Sobolev-type inequalities for a three-term power-law potential in two dimensions

(a) A particle in two dimensions has H = −∇² + V with V = r²/2 + r/4 − 2/r (ħ²/2m = 1). E₀ is its lowest energy with angular momentum ℓ = 1. Bound E₀ from below by integrals over the classically allowed region.
(b) As in (a), with ℓ = 2.
(c) As in (a), with ℓ = 3.

Bounds are rounded outwards (lower ones down, upper ones up), and integrals are rounded up. Gaps and percentages come from the rounded numbers as printed.

(a) Writing ψ = re^(iθ)f(r) makes f a radial function in 4 dimensions, with ∇²f = f″ + 3f′/r and weight r³.

On the line, a well −v binds with energy at most κ², where κ^(2p − 1) = Cₚ∫vᵖ, C₁ = 1/2, C₂ = 3/16 and C₃ = 5/36 (Keller's sharp form of Sobolev's inequality). In the variable ln r, H ≥ μ says that the well r²(μ − V) binds with κ ≤ 1. V increases, so for μ = V(R) it is enough that Cₚ∫r^(2p − 1)(μ − V)ᵖ dr over (0, R) is at most 1.

With r = Rs, μ − V = a(1 − s²) + b(1 − s) + k(1/s − 1), where a = R²/2, b = R/4 and k = 2/R. Let Iₚ = ∫r^(2p − 1)(μ − V)ᵖ over (0, R).

I₁ = R²(a/4 + b/6 + k/2) = R⁴/8 + R³/24 + R. At R = 1.4, with each term rounded up, that is at most 0.481 + 0.115 + 1.4 = 1.996, within the allowed 2, so E₀ ≥ (1/2)·1.4² + (1/4)·1.4 − 2/1.4 = −69/700 > −0.10.

I₂ = R⁴(a²/24 + 11ab/210 + ak/10 + b²/60 + bk/15 + k²/12) = R⁸/96 + 11R⁷/1680 + R⁶/960 + R⁵/10 + R⁴/30 + R²/3. At R = 1.82, with each term rounded up, that is at most 1.255 + 0.434 + 0.038 + 1.997 + 0.366 + 1.105 = 5.195, within the allowed 16/3, so E₀ ≥ (1/2)·1.82² + (1/4)·1.82 − 2/1.82 > 1.01.

I₃ = R⁶(a³/120 + 71a²b/4620 + 11a²k/420 + ab²/105 + abk/30 + 9ak²/280 + b³/504 + 3b²k/280 + 3bk²/140 + k³/60) = R¹²/960 + 71R¹¹/73920 + R¹⁰/3360 + 2117R⁹/161280 + R⁸/120 + 3R⁷/2240 + 9R⁶/140 + 3R⁵/140 + 2R³/15. At R = 1.75, with each term rounded up, that is at most 0.86 + 0.453 + 0.081 + 2.021 + 0.734 + 0.068 + 1.847 + 0.352 + 0.715 = 7.131, within the allowed 36/5, so E₀ ≥ (1/2)·1.75² + (1/4)·1.75 − 2/1.75 = 185/224 > 0.82.

Upper bound. The mean energy of any trial state is at least E₀. The state f = e^(−a²r²/2) has ⟨rⁿ⁺²⟩/⟨rⁿ⟩ = (n + 4)/(2a²) and ⟨r⟩ = 3√π/(4a), and kinetic energy 2a². So ⟨H⟩ = 2a² + 1/a² + 3√π/(16a) − √π·a, which has a minimum near a = 1.01, and a = 1 gives E₀ ≤ 2 + 1 + 3√π/16 − √π = 3 − 13√π/16 < 1.56.

So 1.01 ≤ E₀ ≤ 1.56, a gap of 26% of the kinetic energy (2.08). Numerically (uncertified) E₀ ≈ 1.517. On the same scale the lower bounds −0.10, 1.01 and 0.82 miss it by 78%, 24% and 34%, and the upper by 2.1%.

(b) Writing ψ = r²e^(2iθ)f(r) makes f a radial function in 6 dimensions, with ∇²f = f″ + 5f′/r and weight r⁵.

In the variable ln r, H ≥ μ says that the well r²(μ − V) binds with κ ≤ 2. V increases, so for μ = V(R) it is enough that Cₚ∫r^(2p − 1)(μ − V)ᵖ dr over (0, R) is at most 2^(2p − 1).

With r = Rs, μ − V = a(1 − s²) + b(1 − s) + k(1/s − 1), where a = R²/2, b = R/4 and k = 2/R.

I₁ = R²(a/4 + b/6 + k/2) = R⁴/8 + R³/24 + R. At R = 1.9, with each term rounded up, that is at most 1.63 + 0.286 + 1.9 = 3.816, within the allowed 4, so E₀ ≥ (1/2)·1.9² + (1/4)·1.9 − 2/1.9 = 583/475 > 1.227.

I₂ = R⁴(a²/24 + 11ab/210 + ak/10 + b²/60 + bk/15 + k²/12) = R⁸/96 + 11R⁷/1680 + R⁶/960 + R⁵/10 + R⁴/30 + R²/3. At R = 2.59, with each term rounded up, that is at most 21.1 + 5.12 + 0.32 + 11.66 + 1.5 + 2.24 = 41.94, within the allowed 128/3, so E₀ ≥ (1/2)·2.59² + (1/4)·2.59 − 2/2.59 > 3.229.

I₃ = R⁶(a³/120 + 71a²b/4620 + 11a²k/420 + ab²/105 + abk/30 + 9ak²/280 + b³/504 + 3b²k/280 + 3bk²/140 + k³/60) = R¹²/960 + 71R¹¹/73920 + R¹⁰/3360 + 2117R⁹/161280 + R⁸/120 + 3R⁷/2240 + 9R⁶/140 + 3R⁵/140 + 2R³/15. At R = 2.57, with each term rounded up, that is at most 86.5 + 31.1 + 3.8 + 64.3 + 15.9 + 1 + 18.6 + 2.5 + 2.3 = 226, within the allowed 1152/5, so E₀ ≥ (1/2)·2.57² + (1/4)·2.57 − 2/2.57 > 3.166.

Upper bound. The state f = e^(−a²r²/2) has ⟨rⁿ⁺²⟩/⟨rⁿ⟩ = (n + 6)/(2a²) and ⟨r⟩ = 15√π/(16a), and kinetic energy 3a². So ⟨H⟩ = 3a² + 3/(2a²) + 15√π/(64a) − 3√π·a/4, which has a minimum near a = 0.928, and a = 11/12 gives E₀ ≤ 121/48 + 216/121 + 45√π/176 − 11√π/16 < 3.541.

So 3.229 ≤ E₀ ≤ 3.541, a gap of 12% of the kinetic energy (2.59). Numerically (uncertified) E₀ ≈ 3.5290. On the same scale the lower bounds 1.227, 3.229 and 3.166 miss it by 89%, 12% and 14%, and the upper by 0.46%.

(c) Writing ψ = r³e^(3iθ)f(r) makes f a radial function in 8 dimensions, with ∇²f = f″ + 7f′/r and weight r⁷.

In the variable ln r, H ≥ μ says that the well r²(μ − V) binds with κ ≤ 3. V increases, so for μ = V(R) it is enough that Cₚ∫r^(2p − 1)(μ − V)ᵖ dr over (0, R) is at most 3^(2p − 1).

With r = Rs, μ − V = a(1 − s²) + b(1 − s) + k(1/s − 1), where a = R²/2, b = R/4 and k = 2/R.

I₁ = R²(a/4 + b/6 + k/2) = R⁴/8 + R³/24 + R. At R = 2.2, with each term rounded up, that is at most 2.929 + 0.444 + 2.2 = 5.573, within the allowed 6, so E₀ ≥ (1/2)·2.2² + (1/4)·2.2 − 2/2.2 = 2267/1100 > 2.060.

I₂ = R⁴(a²/24 + 11ab/210 + ak/10 + b²/60 + bk/15 + k²/12) = R⁸/96 + 11R⁷/1680 + R⁶/960 + R⁵/10 + R⁴/30 + R²/3. At R = 3.1, with each term rounded up, that is at most 88.9 + 18.1 + 1 + 28.7 + 3.1 + 3.3 = 143.1, within the allowed 144, so E₀ ≥ (1/2)·3.1² + (1/4)·3.1 − 2/3.1 = 7649/1550 > 4.934.

I₃ = R⁶(a³/120 + 71a²b/4620 + 11a²k/420 + ab²/105 + abk/30 + 9ak²/280 + b³/504 + 3b²k/280 + 3bk²/140 + k³/60) = R¹²/960 + 71R¹¹/73920 + R¹⁰/3360 + 2117R⁹/161280 + R⁸/120 + 3R⁷/2240 + 9R⁶/140 + 3R⁵/140 + 2R³/15. At R = 3.12, with each term rounded up, that is at most 887 + 262 + 27 + 368 + 75 + 4 + 60 + 7 + 5 = 1695, within the allowed 8748/5, so E₀ ≥ (1/2)·3.12² + (1/4)·3.12 − 2/3.12 > 5.006.

Upper bound. The state f = e^(−a²r²/2) has ⟨rⁿ⁺²⟩/⟨rⁿ⟩ = (n + 8)/(2a²) and ⟨r⟩ = 35√π/(32a), and kinetic energy 4a². So ⟨H⟩ = 4a² + 2/a² + 35√π/(128a) − 5√π·a/8, which has a minimum near a = 0.900, and a = 9/10 gives E₀ ≤ 81/25 + 200/81 + 175√π/576 − 9√π/16 < 5.251.

So 5.006 ≤ E₀ ≤ 5.251, a gap of 7.6% of the kinetic energy (3.24). Numerically (uncertified) E₀ ≈ 5.2464. On the same scale the lower bounds 2.060, 4.934 and 5.006 miss it by 98%, 9.6% and 7.4%, and the upper by 0.14%.